The head of the 1 ← 0 band of ¹¹³In⁷⁹Br

For the ¹Σ⁺ state of ¹¹³In⁷⁹Br, let ρ = r/(2.564 Å) > 0 be the scaled bond length and z = 1 − 1/ρ. At rotational quantum number J, in cm⁻¹,

H_J = 0.0552(−d²/dρ² + J(J + 1)/ρ²) + V, V = 226000z² − 285000z³ − 89000z⁴ − 1363000z⁵ + 16000000z⁶.

The constant B = 0.0552 belongs to the reduced mass 46.45 u. V was fitted to CCSD(T)/def2-TZVPP energies from 2.37 to 2.92 Å (rms error 0.7 cm⁻¹ about its unrounded minimum) and made to keep a single well outside that range; the rounded numbers define H_J.

Its eigenvalues are E(v, J), v = 0, 1, …. The R branch has lines R(J) = E(1, J + 1) − E(0, J). Find a J at which they stop rising and turn back, and prove it. All claims are about this model, not about experiment.

Bounds, including derived ones, are rounded outwards (lower ones down, upper ones up). Widths come from the rounded bounds, not all of which are printed.

An uncertified grid solution has rotational constants B₀ = 0.0551071 and B₁ = 0.0549207. With m = J + 1 the lines are then near 222.25 + 0.1100278m − 0.0001864m², highest at J ≈ 294.1. The centrifugal term −4Dm³, with D = 0.0552²/226000 = 1.35×10⁻⁸, moves this to 263.7, and the grid's own lines peak at J = 259. A proof needs opposite signs for

R(259) − R(258) = E(1, 260) − E(1, 259) − E(0, 259) + E(0, 258),
R(260) − R(259) = E(1, 261) − E(1, 260) − E(0, 260) + E(0, 259).

Upper bounds alone decide neither. Sharp lower bounds up to v = 1 need a rough one on v = 2. Sturm's theorem gives V ≥ 174000(z + 0.003)² − 8 on z < 1. This Kratzer potential has the exact levels 174000·1.003²·(1 − g/n²) − 8, with g = 174000/0.0552 = 3152173.91 and n = v + ½ + √(g + (J + ½)²). Hence E(2, 258) ≥ 4102.4 (n = 1796.656114), E(2, 259) ≥ 4129.8 (n = 1796.800466), E(2, 260) ≥ 4157.4 (n = 1796.945364) and E(2, 261) ≥ 4185.1 (n = 1797.090807).

At J = 260, the 2 functions ρ^(1967 + k) exp(−1930ρ), k = 0, 1, have Ritz values θ = 3788.698, 3998.231, rounded up. The residuals (H − θᵢ)φᵢ of the Ritz vectors have the Gram matrix

G ≈ [7.767, −2.677; −2.677, 30.55].

The distances to 4157.4 are d = 368.7, 159.2. Lehmann's lower bounds are the eigenvalues of the matrix form of Temple's formula,

θᵢδᵢⱼ − Gᵢⱼ/√(dᵢdⱼ) ≈ [3788.676, 0.011; 0.011, 3998.038],

namely E(0, 260) ≥ 3788.676 and E(1, 260) ≥ 3998.038.

The table's first two rows take their upper bounds from ρ^1967 to ρ^1968, times exp(−1930ρ), and each later row adds one power at either end. Widths of enclosures are relative to 2B = 0.1104, the spacing of lines near the band's origin. Bounds that are not printed are kept to 7 decimals. Lehmann's times leave out optimizing the Kratzer potential and the exponents.

lower bounds | width of E(0, 260) | width of E(1, 260) | R(259) − R(258) | R(260) − R(259) | time
Kratzer | 11100% | 28200% | [−44, 44] | [−44, 44] | 200 ms
Lehmann, 2 functions | 20% | 175% | [−0.22, 0.22] | [−0.22, 0.23] | 20 ms
Lehmann, 4 functions | 0.082% | 169% | [−0.19, 0.19] | [−0.19, 0.19] | 20 ms
Lehmann, 6 functions | 0.0058% | 0.092% | [0.00031, 0.00054] | [−0.00017, 0.00006] | 30 ms
Lehmann, 8 functions | 9.1×10⁻⁵% | 0.0010% | [0.0004265, 0.0004286] | [−0.0000569, −0.0000542] | 30 ms
Lehmann, 10 functions | 9.1×10⁻⁵% | 9.1×10⁻⁵% | [0.0004275, 0.0004279] | [−0.0000557, −0.0000552] | 40 ms

Both signs are first decided with 8 functions. The last row gives

J | E(0, J) | E(1, J + 1) | R(J)
258 | [3733.3845153, 3733.3845154] | [3970.5804455, 3970.5804456] | [237.1959301, 237.1959303]
259 | [3760.9852907, 3760.9852908] | [3998.1816486, 3998.1816487] | [237.1963578, 237.1963580]
260 | [3788.6852351, 3788.6852352] | [4025.8815375, 4025.8815377] | [237.1963023, 237.1963026]

So the R branch of ¹¹³In⁷⁹Br turns back at J = 259, about 14.9 cm⁻¹ above the band's origin. The rigid estimate 294.1 is 35 lines too late, and the corrected one, 263.7, is 5 lines too late.

Gaps and ratios use the printed bounds unless stated. Intermediate decimals and uncertified values are each rounded from full precision.